Four protons in the 0h11/2 shell with a quadrupole force: bounds on the lowest I = 0 level

Four protons occupy one j = 11/2 orbit, a finite basis of 12 states. In MeV,
H = −n₀ − 0.76 n₂ − 0.27 n₄ + 0.26 n₆ + 0.51 n₈ + 0.05 n₁₀,
where n_J counts the pairs of angular momentum J = 0, 2, …, 10. The pair energies are those of a pure quadrupole–quadrupole attraction, rounded. Bound E, the lowest of the two levels with total spin I = 0.

Bounds are rounded outwards (lower ones down, upper ones up), and the certificate's collected terms down. Gaps and percentages come from the printed numbers.

⟨H⟩ depends only on the mean n_J ≥ 0, so minimizing it under any conditions that every state obeys bounds E from below. There are 4·3/2 = 6 pairs, so E ≥ 6·(−1) = −6. Written as a sum over pairs, I² fixes X = 6 n₂ + 20 n₄ + 42 n₆ + 72 n₈ + 110 n₁₀ at I(I + 1) + 4·2·j(j + 1) = 286. These sum rules give −3.27, at n₀ = 17/5 and n₁₀ = 13/5.

The square of the rank-k multipole operator (k = 2, …, 11) can't be negative. Recoupled into pairs, it is G_k = 4 + 2 Σ R_k(J) n_J ≥ 0, with R_k(J) = −12{11/2 11/2 J; 11/2 11/2 k} (a 6j symbol). With v particles unpaired (the seniority), the quasi-spin Casimir gives n₀ = (4 − v)(10 − v)/24. The levels divide into 1 with v = 0 and 1 with v = 4, so n₀ ≤ 5/3.

Of these 11 inequalities the minimum violates six. Each step imposes the violated one that raises the bound most. Only the closest runners-up are named, and bounds come from the unrounded minima.
1. G₃ = 4 − (6006 n₀ + 3198 n₂ − 1058 n₄ − 2730 n₆ + 294 n₈ + 2574 n₁₀)/3003 is −5.03 there. Imposing G₃ ≥ 0 gives E ≥ −2.10, at n₂ ≈ 2.42, n₄ ≈ 1.36 and n₁₀ ≈ 2.22. In its place, G₁₁ (which was −2.8) would give −2.42, G₅ (which was −4.5) would give −2.85 and n₀ ≤ 5/3 would give −2.94.
Now all 11 hold. For a certificate, subtract the conditions with rounded multipliers, collect terms, and give all 6 pairs the lowest coefficient:
H ≥ H − 0.274 G₃ − 0.00724 (X − 286)
≥ 0.974 − 0.452 n₀ − 0.512 n₂ − 0.512 n₄ − 0.294 n₆ + 0.015 n₈ − 0.512 n₁₀
≥ 0.974 − 6·0.512 ≥ −2.10.
Leaving out one group at a time, the linear program falls to −2.94 without the odd-rank G_k, and can spare seniority or the even-rank G_k.

Trial states in this sector bound E from above. The one of seniority 0, with n_J ≈ 1.67, 0.33, 0.60, 0.87, 1.13, 1.40, gives E ≤ −1.20. The best I = 0 vector in 33 determinants (9 ms), with n_J ≈ 1.34, 0.05, 2.02, 0.53, 0.08, 1.97, gives E ≤ −1.648. (A state of greatest G₂ does as well, to two decimals.) The best vector's excess of 0.452 MeV over −2.10 comes from the certificate's terms (multiplier times value in the unrounded state), led by 0.274·0.754 for G₃ (46%), 0.218·0.525 for n₆ (25%), 0.06·1.34 for n₀ (18%) and 0.527·0.0849 for n₈ (10%). The other 1% is rounding.

For O of the form a†a†a† (T1) or a†a†a (T2), the three-body terms of O†O + OO† ≥ 0 cancel, which leaves 28 matrix conditions on the n_J, of size ≤ 6. Step 1 violates nine, above all T2 at rank 17/2. That one implies −71 n₀ − 47 n₂ + 32 n₄ + 121 n₆ + 83 n₈ − 13 n₁₀ ≥ 0, where step 1 has −99, and this cut alone gives −1.77. With all 28, a minimum (uncertified) has n_J ≈ 1.26, 0.19, 2.01, 0.50, 0.03, 2.01.
conditions | E ≥ | gap | time
sum rules | −3.27 | 74% | <1 ms
linear program | −2.10 | 21% | 1 ms
+ T1 | −2.10 | 21% | 20 ms
+ T2 | −1.700 | 2.4% | 50 ms
Gaps to the upper bound are shares of the 2.182 MeV of binding below 0.534, the mean energy of all states. So −1.700 ≤ E ≤ −1.648 MeV, with the lower bound from the T2 row, whose own certificate isn't printed.

Nearby spins have these numbers of levels, two lower bounds and upper bound.
I | levels | linear program | + T1, T2 | E ≤
0 | 2 | −2.10 | −1.70 | −1.64
2 | 3 | −2.06 | −1.63 | −1.47
3 | 1 | −2.01 | −1.53 | 0.21
4 | 4 | −1.95 | −1.52 | −1.19
5 | 2 | −1.88 | −1.40 | 0.06
6 | 4 | −1.80 | −1.30 | −0.78
7 | 2 | −1.69 | −1.16 | 0.11
8 | 4 | −1.58 | −0.99 | −0.65
The ground state lies at or below −1.64. Run on all 15 possible spins, listed or not, the linear program leaves I ≤ 7 for it, the least bound among the rest being −1.58 at I = 8. Adding T1 and T2 proves that I = 0, the least bound among the rest being −1.63 at I = 2.